How much charge puts CH⁶⁺'s 1sσ level at −200/9?

An electron in ℝ³ has H = −½Δ − λ(6/r_A + 1/r_B) in atomic units, with A and B fixed 0.6 apart. 1sσ is the lowest level with axial angular momentum 0. We enclose the coupling λ at which its energy is −200/9.

Bounds are rounded outwards (lower ones down, upper ones up), and the denominator ⟨P·WP⟩ is rounded down. Gaps come from the printed bounds.

Put ξ = (r_A+r_B)/0.6, η = (r_B−r_A)/0.6 and ψ = e^(−2ξ)P(ξ,η). Times 2r_Ar_B, the equation becomes LP = λWP, with W = 4.2ξ + 3η ≥ 1.2 and
LP = −(ξ²−1)(P_ξξ − 4P_ξ) − 2ξ(P_ξ − 2P) − (1−η²)(P_ηη − 4P) + 2ηP_η.
L is symmetric for the weight e^(−4ξ), under which ξ and η are independent, with ⟨ξ⟩ = 5/4, ⟨ξ²⟩ = 13/8, ⟨η²⟩ = 1/3, ⟨η⁴⟩ = 1/5, ⟨η⁶⟩ = 1/7, ⟨η⁸⟩ = 1/9, ⟨η¹⁰⟩ = 1/11 and ⟨η¹²⟩ = 1/13.

λ is the lowest eigenvalue of this problem, and Temple's bound needs a floor ρ under the second. The values of 1/λ are the eigenvalues of the attraction relative to −½Δ + 200/9. For one charge Z they are (3/20)Z times 1 (once), 1/2, 1/3, …, from hydrogen's levels at m = 0. By Weyl's inequality, the sum's second is at most A's second plus B's first. So 1/λ₂ ≤ (9/10)(1/2) + (3/20)(1), and ρ = 5/3 will do. Adding the two top ones already gives λ ≥ 20/21.

L acts as
L(1) = 4 + 4ξ − 4η²,
L(η) = 6η + 4ξη − 4η³,
L(η²) = −2 + 10η² + 4ξη² − 4η⁴,
L(η³) = −6η + 16η³ + 4ξη³ − 4η⁵,
L(η⁴) = −12η² + 24η⁴ + 4ξη⁴ − 4η⁶,
so P = 4 + 7η + 7η² + 5η³ + 2η⁴ has LP = 2 + 16ξ + 12η + 28ξη + 30η² + 28ξη² + 52η³ + 20ξη³ + 20η⁴ + 8ξη⁴ − 20η⁵ − 8η⁶ and WP = 16.8ξ + 12η + 29.4ξη + 21η² + 29.4ξη² + 21η³ + 21ξη³ + 15η⁴ + 8.4ξη⁴ + 6η⁵.
Then ⟨P·LP⟩/⟨P·WP⟩ ≈ 681.1455/639.0500, the mean, is between 1.06587 and 1.06588, so λ ≤ 1.06588. The residual f = LP − 1.07WP is
2 − 1.976ξ − 0.84η − 3.458ξη + 7.53η² − 3.458ξη² + 29.53η³ − 2.47ξη³ + 3.95η⁴ − 0.988ξη⁴ − 26.42η⁵ − 8η⁶.
Averaged over η, f² is about 31.302 − 49.871ξ + 20.991ξ², and its exact coefficients give ⟨f²⟩ ≤ 3.08. The variance is at most ⟨f²/W⟩/⟨P·WP⟩, and W ≥ 1.2 puts that under 3.08/(1.2×639.0500) ≤ 0.00402. Temple's bound, mean − variance/(ρ − mean), is λ ≥ 1.06587 − 0.00402/(5/3 − 1.06588) ≥ 1.0591.

Goerisch's device recovers what W ≥ 1.2 wastes: for any polynomial w, ⟨f²/W⟩ ≤ 2⟨fw⟩ − ⟨Ww²⟩ + ⟨(f−Ww)²⟩/1.2. From 2.57 at w = 0, the best w of degrees (0,1) in ξ and η gives 2.41 (λ ≥ 1.05959), (1,2) gives 1.57 (λ ≥ 1.06178), (1,4) gives 0.849 (λ ≥ 1.06365), (2,6) gives 0.441 (λ ≥ 1.06472) and (4,8) gives 0.436 (λ ≥ 1.06473).

At w = 0, dropping any term but the 4 from 4 + 7η + 7η² + 5η³ + 2η⁴ leaves only λ ≤ 1.21 without 7η, [0.14, 1.15] without 7η², [0.70, 1.10] without 5η³ and [1.009, 1.070] without 2η⁴.

Lehmann's method maximizes Temple's bound over all P of given degrees in ξ and η, still with ρ = 5/3. The small w has the same degrees as P, and the large w, which the gap refers to, one more in ξ and two more in η. Each row raises whichever degree turns out to help more.
degrees | λ ≥ (small w) | λ ≥ (large w) | λ ≤ | gap/λ | time
(0,0) | none | none | 1.461 | – | 1 ms
(0,1) | 0.485 | 0.939 | 1.158 | 21% | 2 ms
(0,2) | 0.982 | 1.038 | 1.080 | 3.9% | 3 ms
(0,3) | 1.0493 | 1.0601 | 1.0670 | 0.65% | 4 ms
(0,4) | 1.0616 | 1.0647 | 1.0658 | 0.10% | 6 ms
(0,5) | 1.06307 | 1.06523 | 1.06574 | 0.048% | 8 ms
(1,5) | 1.065385 | 1.065490 | 1.065537 | 0.0044% | 20 ms
(1,6) | 1.065453 | 1.065517 | 1.065535 | 0.0017% | 30 ms
(2,6) | 1.0655245 | 1.0655295 | 1.0655316 | 0.00020% | 70 ms

By scaling, charges 6 and 1 at the distance 0.6λ have the energy (−200/9)/λ². By the virial theorem, distance times energy falls as they part, so CH⁶⁺ at 0.6 has 1sσ above (−200/9)/1.065529 ≥ −20.86.